A lower bound worked in full for HNCN, (3e, 3o)

The model geometry is planar Cs, with these bond lengths in Å: C–N1 1.27; C–N2 1.19; N1–H 1.00. Angles: N1–C–N2 180°, H–N1–C 117°. H is the Coulomb Hamiltonian of 3 electrons in the 3 natural orbitals of a ²A″ CASSCF/def2-SVP solution, with 9 inner orbitals (9 a′) kept full.

Orbitals (Cs labels; main atomic weights):
1 (a″): π(C–N); N 2p 50%, C 2p 50%
2 (a″): nonbonding π; N1 2p 56%, N2 2p 42%
3 (a″): π*(C–N); C 2p 49%, N2 2p 31%

With E_pq = Σ_σ a†_pσ a_qσ, and leaving out the constant energy of the nuclei and inner orbitals, H = Σ h_pq E_pq + ½ Σ (pq|rs)(E_pq E_rs − δ_qr E_ps). The integrals below, rounded to whole millihartrees (mEh), define this finite model, whose lower bounds say nothing about the continuum. Those not related to them by permutation symmetry are zero.
h₁₁ = −1342, h₂₂ = −1132, h₃₃ = −856, h₁₂ = −18, h₁₃ = −51, h₂₃ = 19
(11|11) = 448, (22|22) = 455, (33|33) = 489, (11|22) = 409, (11|33) = 459, (22|33) = 427
(12|12) = 138, (13|13) = 101, (23|23) = 127
(11|12) = −9, (11|13) = 38, (11|23) = −1, (12|13) = 3, (12|22) = 25, (12|23) = −124, (12|33) = −24, (13|22) = −49, (13|23) = −16, (13|33) = 28, (22|23) = −22, (23|33) = 16

Enclose its lowest doublet energy E by a trial state and a certificate short enough to check.

Energy bounds are rounded outwards (lower ones down, upper ones up), and floors on eigenvalues and the certificate's constant are rounded down. Gaps come from the printed energies.

The determinant Φ with occupations |210⟩ has E₀ = 2h₁₁ + h₂₂ + (11|11) + 2(11|22) − (12|12) = −2688. These orthogonal functions have its spin:
E₃₂E₂₁Φ, with squared norm 2 and coupling to Φ h₁₃ + (11|13) + (12|23) + (13|22) = −186
E₃₁²Φ/2, with coupling to Φ (13|13) = 101, lies −2h₁₁ + 2h₃₃ − (11|11) + (33|33) − 2(11|22) + 2(22|33) + (12|12) − (23|23) = 1060 above it
On Φ and these, H − E₀ has the lower triangle [0; −186, 1321; 101, 176, 1060]. The coefficients 1, 0.15, −0.12 give E ≤ −2688 − 41.3895/1.0594 ≤ −2727.06. Full CI, which is numerically exact, gives E ≤ −2735.966, so the correlation energy E₀ − E is 47.966 mEh.

On 3 electrons, H is a sum over pairs of K = (h + h′)/2 + v, where h and h′ act on the pair's two electrons and v is their repulsion. A doublet has on average 1.5 singlet and 1.5 triplet pairs. Each costs at least K's lowest eigenvalue for its spin (the D condition). The normalized pair 11 has 2×(−1342)/2 + 448 = −894.0, and 12 has (−1342 − 1132)/2 + 409 ± 138. Here are K's blocks, as rounded lower triangles, each with a floor on its eigenvalues that was proved by exact elimination.
Singlet 11, 12, 13, 22, 23, 33: [−894.0; −25.5, −690.0; 17.7, 11.5, −539.0; 138.0, 22.6, −175.4, −677.0; 4.2, −198.5, −49.0, −17.7, −440.0; 101.0, −22.6, 3.5, 127.0, 36.1, −367.0] ≥ −988.0
Triplet 12, 13, 23: [−966.0; 5.5, −741.0; −49.5, −17.0, −694.0] ≥ −974.8
So E ≥ −1.5×988.0 − 1.5×974.8 = −2944.2, a gap of 434% of the correlation energy.

Holes give the Q condition. The full shell has the Fock elements F₁₁ = −1342 + 448 + 2×409 − 138 + 2×459 − 101 = 603, F₂₂ = −1132 + 455 + 2×409 − 138 + 2×427 − 127 = 730, F₃₃ = −856 + 489 + 2×459 − 101 + 2×427 − 127 = 1177, F₁₂ = −34, F₁₃ = 41 and F₂₃ = 8, and the energy tr(h + F) = −820. Its 3 holes have −F for h and the same repulsion, and form 1.5 singlet and 1.5 triplet pairs.
Singlet 11, 12, 13, 22, 23, 33: [−155.0; 11.3, −119.5; 24.7, −2.0, −330.0; 138.0, 59.4, −175.4, −275.0; 4.2, −193.5, −23.0, −36.8, −399.5; 101.0, −22.6, 10.6, 127.0, 17.0, −688.0] ≥ −741.3
Triplet 12, 13, 23: [−395.5; −8.0, −532.0; −54.5, 9.0, −653.5] ≥ −665.0
So E ≥ −820 − 1.5×741.3 − 1.5×665.0 ≥ −2929.5, a gap of 403%.

Subtracting squares first does better. Let γ_pq = ⟨E_pq⟩ and Γ_pq,rs = Σ_στ ⟨a†_pσ a†_qτ a_sτ a_rσ⟩ = Γ_qp,sr = Γ_rs,pq in a real state, so that ⟨H⟩ = Σ h_pq γ_pq + ½ Σ (pr|qs) Γ_pq,rs. ‖B‖² is ⟨B†B⟩ summed over any spin components, and P†_pq = a†_p↑a†_q↓ + a†_q↑a†_p↓ (one term if p = q).
s₁ = ‖P†₁₁ + 0.57P†₂₂ + 0.16P†₃₃‖² = 1.3505 − γ₁₁ − 0.3249γ₂₂ − 0.0256γ₃₃ + 0.5Γ₁₁,₁₁ + 0.16245Γ₂₂,₂₂ + 0.0128Γ₃₃,₃₃ + 0.57Γ₁₁,₂₂ + 0.16Γ₁₁,₃₃ + 0.0912Γ₂₂,₃₃
s₂ = ‖E₁₂ − 0.27E₃₂‖² = 1.0729γ₂₂ + Γ₁₂,₂₁ + 0.0729Γ₂₃,₃₂ − 0.54Γ₁₂,₂₃
s₃ = ‖P†₁₂ − 0.54P†₂₂ − 0.26P†₂₃‖² = 2.4268 − γ₁₁ − 1.3592γ₂₂ − 0.0676γ₃₃ + 1.08γ₁₂ + 0.52γ₁₃ − 0.2808γ₂₃ + Γ₁₂,₁₂ + Γ₁₂,₂₁ + 0.1458Γ₂₂,₂₂ + 0.0676Γ₂₃,₂₃ + 0.0676Γ₂₃,₃₂ − 1.08Γ₁₂,₂₂ − 0.52Γ₁₂,₂₃ − 0.52Γ₁₂,₃₂ + 0.2808Γ₂₂,₂₃
s₄ = ‖P†₂₂ + 0.5P†₁₂ − 0.15P†₂₃‖² = 1.545 − 0.25γ₁₁ − 1.2725γ₂₂ − 0.0225γ₃₃ − γ₁₂ + 0.15γ₁₃ + 0.3γ₂₃ + 0.25Γ₁₂,₁₂ + 0.25Γ₁₂,₂₁ + 0.5Γ₂₂,₂₂ + 0.0225Γ₂₃,₂₃ + 0.0225Γ₂₃,₃₂ + Γ₁₂,₂₂ − 0.15Γ₁₂,₂₃ − 0.15Γ₁₂,₃₂ − 0.3Γ₂₂,₂₃

In ⟨H⟩ − 212.9s₁ − 126.6s₂ − 70.7s₃ − 138.7s₄, these coefficients change:
constant: −1.3505×212.9 − 2.4268×70.7 − 1.545×138.7 ≥ −673.39
γ₁₁: −1342 + 212.9 + 70.7 + 0.25×138.7 ≈ −1023.73
γ₂₂: −1132 + 0.3249×212.9 − 1.0729×126.6 + 1.3592×70.7 + 1.2725×138.7 ≈ −926.07
γ₃₃: −856 + 0.0256×212.9 + 0.0676×70.7 + 0.0225×138.7 ≈ −842.65
γ₁₂: −36 − 1.08×70.7 + 138.7 ≈ 26.34
γ₁₃: −102 − 0.52×70.7 − 0.15×138.7 ≈ −159.57
γ₂₃: 38 + 0.2808×70.7 − 0.3×138.7 ≈ 16.24
Γ₁₁,₁₁: 224 − 0.5×212.9 = 117.55
Γ₁₂,₁₂: 409 − 70.7 − 0.25×138.7 ≈ 303.63
Γ₁₂,₂₁: 138 − 126.6 − 70.7 − 0.25×138.7 ≈ −93.98
Γ₂₂,₂₂: 227.5 − 0.16245×212.9 − 0.1458×70.7 − 0.5×138.7 ≈ 113.26
Γ₂₃,₂₃: 427 − 0.0676×70.7 − 0.0225×138.7 ≈ 419.1
Γ₂₃,₃₂: 127 − 0.0729×126.6 − 0.0676×70.7 − 0.0225×138.7 ≈ 109.87
Γ₃₃,₃₃: 244.5 − 0.0128×212.9 ≈ 241.77
Γ₁₁,₂₂: 138 − 0.57×212.9 ≈ 16.65
Γ₁₁,₃₃: 101 − 0.16×212.9 ≈ 66.94
Γ₁₂,₂₂: 50 + 1.08×70.7 − 138.7 ≈ −12.34
Γ₁₂,₂₃: −248 + 0.54×126.6 + 0.52×70.7 + 0.15×138.7 ≈ −122.07
Γ₁₂,₃₂: −98 + 0.52×70.7 + 0.15×138.7 ≈ −40.43
Γ₂₂,₂₃: −44 − 0.2808×70.7 + 0.3×138.7 ≈ −22.24
Γ₂₂,₃₃: 127 − 0.0912×212.9 ≈ 107.58
Sharing each, unrounded, among its equal moments gives new integrals, and a new K.
Singlet 11, 12, 13, 22, 23, 33: [−788.63; −3.41, −765.25; −2.68, 6.06, −373.19; 16.65, 0.59, −175.36, −699.55; 4.24, −121.14, −33.41, −9.99, −355.39; 66.94, −22.63, −16.82, 107.58, 28.37, −359.10] ≥ −798.88
Triplet 12, 13, 23: [−577.30; 0.06, −575.19; −0.93, −1.41, −575.13] ≥ −577.75
So E ≥ −673.39 − 1.5×798.88 − 1.5×577.75 ≥ −2738.34, a gap of 4.9%, and with the short trial state −2738.34 ≤ E ≤ −2727.06.

What each square buys, with the weights optimized afresh each time:
square | E ≥ with those up to it | E ≥ with all but it
s₁ | −2899.8 | −2799.6
s₂ | −2810.8 | −2772.8
s₃ | −2802.0 | −2802.4
s₄ | −2738.3 | −2802.0

A semidefinite program over all squares of aa, a†a† and a†a (DQG) certifies −2737.425 (a gap of 3.0%, in 0.02 s). Adding T1 and T2′, the sums of two squares of cubic operators whose three-electron terms cancel, gives −2735.967 (exact but for rounding).